Freezing one spin at a time: a lower bound for a C₁₂H₁₂ dication with one hexagon in the Hubbard model

The neutral parent is C₁₂H₁₂, with the SMILES C=CC(C=C)=C1C=CC(=C)C=C1. Its 12 carbons, numbered in that order, have one π orbital each, and the 12 bonds are 1–2–3–4–5, 6–7–8–9–10, 11–12, 3–6, 6–12 and 9–11. The Hamiltonian is H = −t Σ hᵢⱼ + U Σ nᵢ↑nᵢ↓, where hᵢⱼ = Σσ (c†ᵢσ cⱼσ + h.c.) hops along a bond. Here t = 1 and U = 1, so energies are in units of t.

We bound E₀, the lowest energy of this finite lattice model with 10 π electrons, from below using only 12×12 matrices.

Bounds are rounded outwards (lower ones down, upper ones up), unless marked “about”. Gaps and percentages come from the printed numbers.

The Hückel levels are ±2.2673, ±1.8438, ±1.1914, ±1 (twice) and ±0.2008, so 10 free electrons close a shell below a gap of 0.7992. Minimizing the one-body part and the interaction separately gives about −14.61. From above, the best determinant found gives −12.4567 and a Lanczos vector of spin 0 over 627,264 determinants gives E₀ ≤ −12.6511, a correlation energy of 0.1944.

Every multiplet has a state with five electrons of each spin. Write H = H↑ + H↓, where H↑ has the up spins' one-body terms and half of the interaction. The down electrons don't move in H↑ (a Falicov–Kimball model), so its minimum is found by freezing them on five atoms, raising those by 0.5, and filling the lowest five levels. H↓ has the same minimum. There are 792 patterns, in 296 symmetry classes, and all were bounded in interval arithmetic in 0.02 s. These are the lowest eight and the highest two. A bond is cut if just one of its ends holds a frozen electron.

frozen on | equivalent patterns | bonds cut | moving electrons there | energy ≥
{1, 3, 5, 8, 10} | 2 | 8 | 1.34 | −6.5466
{1, 3, 5, 6, 10} | 1 | 7 | 1.38 | −6.5303
{1, 3, 5, 7, 10} | 2 | 8 | 1.37 | −6.5283
{1, 5, 8, 10, 11} | 1 | 7 | 1.36 | −6.5240
{1, 5, 6, 8, 10} | 2 | 8 | 1.39 | −6.5127
{1, 3, 8, 10, 11} | 2 | 9 | 1.40 | −6.5124
{1, 3, 5, 9, 10} | 1 | 7 | 1.43 | −6.5077
{1, 5, 7, 10, 11} | 2 | 7 | 1.42 | −6.4981
{6, 7, 8, 9, 12} | 2 | 4 | 2.04 | −6.2072
{7, 8, 9, 11, 12} | 1 | 3 | 2.12 | −6.1974

With {1, 3, 5, 8, 10} frozen, the filled levels are −2.149, −1.653, −1.084, −0.880 and −0.781, and the next is 0.173. Before rounding, the filled levels add up to the table's first energy, so E₀ ≥ 2×(−6.5466) = −13.0932. That closes 77% of the distance from −14.61 to the upper bound and leaves 227% of the correlation energy.

Nothing yet makes the frozen and the moving electrons share one density, as the two spins do at Sᶻ = 0 in any multiplet. Adding Σ wᵢ(nᵢ↑ − nᵢ↓) to H↑ and subtracting it from H↓ leaves H unchanged, and keeps the halves mirror images. A moving electron now pays wᵢ and a frozen one −wᵢ. The table gives mean densities per spin and atom for the pattern above, each rounded on its own, and tuned values of w, with w₁ = 0.

equivalent atoms | frozen | moving | trial state | w
1, 5 | 1 | 0.27 | 0.37 | 0
2, 4 | 0 | 0.59 | 0.47 | 0.06
3 | 1 | 0.32 | 0.37 | 0.01
6 | 0 | 0.47 | 0.44 | 0.04
7, 12 | 0 | 0.51 | 0.46 | 0.05
8, 11 | 1/2 | 0.40 | 0.43 | 0.03
9 | 0 | 0.54 | 0.47 | 0.06
10 | 1 | 0.15 | 0.25 | −0.07

lowest patterns now | bonds cut | filled levels' sum ≥ | Σw over the pattern | energy ≥
{1, 4, 6, 8, 11} | 10 | −6.1898 | 0.16 | −6.3498
{1, 4, 7, 9, 12} | 10 | −6.1280 | 0.22 | −6.3480
{1, 5, 6, 8, 11} | 9 | −6.2461 | 0.1 | −6.3461
{1, 4, 7, 10, 12} | 8 | −6.2555 | 0.09 | −6.3455
{2, 4, 7, 9, 12} | 11 | −6.0653 | 0.28 | −6.3453
{1, 4, 6, 8, 9} | 9 | −6.1550 | 0.19 | −6.3450

So E₀ ≥ 2×(−6.3498) = −12.6996, and the gap shrinks by 89%, to 25% of the correlation energy. For other U and electron numbers N the same steps give:

U | N | a lowest pattern at w = 0 | bonds cut | E₀ ≥ | with tuned w | E₀ ≤ (determinant)
−4 | 10 | {2, 4, 7, 9, 12} | 11 | −27.698 | −27.328 | −25.279
0.5 | 10 | {1, 3, 5, 8, 10} | 8 | −13.805 | −13.600 | −13.526
2 | 10 | {1, 3, 5, 8, 10} | 8 | −11.903 | −11.256 | −10.332
4 | 10 | {1, 5, 8, 10, 11} | 7 | −10.251 | −9.448 | −7.171
8 | 10 | {1, 5, 8, 10, 11} | 7 | −8.632 | −7.885 | −5.016
16 | 10 | {1, 5, 7, 8, 10} | 5 | −7.669 | −7.000 | −4.200
1 | 8 | {1, 2, 5, 10} | 3 | −12.091 | −11.702 | −11.343
1 | 12 | {2, 4, 6, 8, 10, 11} | 12 | −12.483 | −12.483 | −12.006